A one-dimensional mixture of two Bose gases and two Fermi gases with contact repulsion

Spinless particles fill an infinite line, with ħ = 1, total density 1 and pair potentials λc δ(x − x′). We bound the ground-state energy per particle, E, at λ = 0.05, 0.1, 1 and 5.

Species | Density | Mass | c with A | c with B | c with C | c with D
A (boson) | 0.2 | 1 | 3 | 3 | 1 | 1
B (boson) | 0.4 | 2 | 3 | 4 | 3 | 4
C (fermion) | 0.3 | 1 | 1 | 3 | – | 4
D (fermion) | 0.1 | 1 | 1 | 4 | 4 | –

Bounds on E and e(γ) are rounded outwards (lower ones down, upper ones up). Gaps come from the printed numbers.

A Lieb–Liniger gas of density n, inverse mass μ and coupling g has the energy density μn³e(γ)/2, with γ = g/(μn). Here e rises from γ at weak coupling to π²/3, and is enclosed from its integral equation, at the unrounded γ. The lowest state of any symmetry is bosonic, so this is a lower bound for any set of species that share μ and g. Split H into such pieces, where the μ's of those that hold a species add to at most its 1/mass, and the g's of those that hold a pair to at most its λc. The pieces' energies add to a lower bound. Like fermions never meet, so their coupling counts as ∞.

λ | Piece | n | μ | g | γ | e(γ) ≥ | Energy
0.05 | ABCD | 1 | 0.069 | 0.05 | 0.725 | 0.4963 | 0.01712
0.05 | BCD | 0.8 | 0.11 | 0.1 | 1.14 | 0.7041 | 0.01983
0.05 | AB | 0.6 | 0.321 | 0.05 | 0.260 | 0.2078 | 0.00720
0.05 | CD | 0.4 | 0.015 | 0.05 | 8.33 | 2.177 | 0.00104
0.05 | A | 0.2 | 0.61 | 0.05 | 0.410 | 0.3092 | 0.00075
0.05 | C | 0.3 | 0.806 | ∞ | ∞ | 3.289 | 0.03579
0.05 | D | 0.1 | 0.806 | ∞ | ∞ | 3.289 | 0.00133
So E ≥ 0.0830. Unused coupling: AB 0.05, BD 0.05.
0.1 | ABCD | 1 | 0.12 | 0.1 | 0.833 | 0.5547 | 0.0333
0.1 | BCD | 0.8 | 0.18 | 0.2 | 1.39 | 0.8161 | 0.0376
0.1 | AB | 0.6 | 0.2 | 0.1 | 0.833 | 0.5547 | 0.0120
0.1 | CD | 0.4 | 0.029 | 0.1 | 8.62 | 2.202 | 0.0020
0.1 | A | 0.2 | 0.68 | 0.1 | 0.735 | 0.5022 | 0.0014
0.1 | C | 0.3 | 0.671 | ∞ | ∞ | 3.289 | 0.0298
0.1 | D | 0.1 | 0.671 | ∞ | ∞ | 3.289 | 0.0011
So E ≥ 0.117. Unused coupling: AB 0.1, BD 0.1.
1 | ABCD | 1 | 0.23 | 1 | 4.35 | 1.653 | 0.1901
1 | BCD | 0.8 | 0.268 | 2 | 9.33 | 2.260 | 0.1551
1 | CD | 0.4 | 0.29 | 1 | 8.62 | 2.202 | 0.0204
1 | A | 0.2 | 0.77 | 2 | 13.0 | 2.485 | 0.0077
1 | B | 0.4 | 0.002 | 1 | 1250 | 3.279 | 0.0002
1 | C | 0.3 | 0.212 | ∞ | ∞ | 3.289 | 0.0094
1 | D | 0.1 | 0.212 | ∞ | ∞ | 3.289 | 0.0003
So E ≥ 0.383. Unused coupling: AB 2, BD 1.
5 | ABCD | 1 | 0.494 | 5 | 10.1 | 2.319 | 0.573
5 | BCD | 0.8 | 0.0058 | 0.66 | 142 | 3.199 | 0.005
5 | CD | 0.4 | 0.5002 | 14.34 | 71.7 | 3.113 | 0.050
5 | A | 0.2 | 0.506 | 10 | 98.8 | 3.160 | 0.006
5 | B | 0.4 | 0.0002 | 14.34 | 179000 | 3.288 | 0.00002
So E ≥ 0.63. Unused coupling: AB 10, BC 9.34, BD 14.34.

From above, a group of species shares one Lieb–Liniger wavefunction, with μ averaged over its particles and g over its pairs. Groups that overlap are independent, and add the mean field λc n n′ for each two of their species. Separate domains divide the line; n is then the density inside one, and its energy is weighted by its share.

λ | Group | Domain (share) | n | μ | g | γ | e(γ) ≤ | Energy
0.05 | AB | 1 (1) | 0.6 | 2/3 | 31/180 | 0.431 | 0.3226 | 0.02323
0.05 | C | 1 (1) | 0.3 | 1 | ∞ | ∞ | 3.290 | 0.04442
0.05 | D | 1 (1) | 0.1 | 1 | ∞ | ∞ | 3.290 | 0.00165
Mean field adds 0.03600, so E ≤ 0.1053.
0.1 | AB | 1 (1) | 0.6 | 2/3 | 31/90 | 0.861 | 0.56925 | 0.04099
0.1 | C | 1 (1) | 0.3 | 1 | ∞ | ∞ | 3.2899 | 0.04441
0.1 | D | 1 (1) | 0.1 | 1 | ∞ | ∞ | 3.2899 | 0.00164
Mean field adds 0.07200, so E ≤ 0.160.
1 | A | 1 (0.63) | 20/63 | 1 | 3 | 9.45 | 2.2704 | 0.0229
1 | CD | 1 (0.63) | 40/63 | 1 | ∞ | ∞ | 3.2899 | 0.2652
1 | B | 2 (0.37) | 40/37 | 0.5 | 4 | 7.40 | 2.0862 | 0.2438
Mean field adds 0.1270, so E ≤ 0.659.
5 | A | 1 (0.2) | 1 | 1 | 15 | 15.0 | 2.572 | 0.257
5 | B | 2 (0.34) | 20/17 | 0.5 | 20 | 34.0 | 2.936 | 0.406
5 | CD | 3 (0.46) | 20/23 | 1 | ∞ | ∞ | 3.290 | 0.498
So E ≤ 1.17.

Method | λ = 0.05 | λ = 0.1 | λ = 1 | λ = 5
E ≥, pieces of one species (0.09 s per λ) | 0.0583 | 0.066 | 0.099 | 0.10
E ≥, pieces of up to two species (0.1 s) | 0.0723 | 0.095 | 0.271 | 0.36
E ≥, pieces of up to three species (0.2 s) | 0.0822 | 0.115 | 0.355 | 0.54
E ≥, pieces of up to four species (0.2 s) | 0.0830 | 0.117 | 0.383 | 0.63
E ≤, all independent | 0.1064 | 0.163 | 1.060 | 4.91
E ≤, one group | 1.3160 | 1.316 | 1.316 | 1.32
E ≤, all apart | 0.2997 | 0.387 | 0.882 | 1.17
E ≤, best grouping | 0.1053 | 0.160 | 0.659 | 1.17
best gap/upper bound | 21% | 27% | 42% | 46%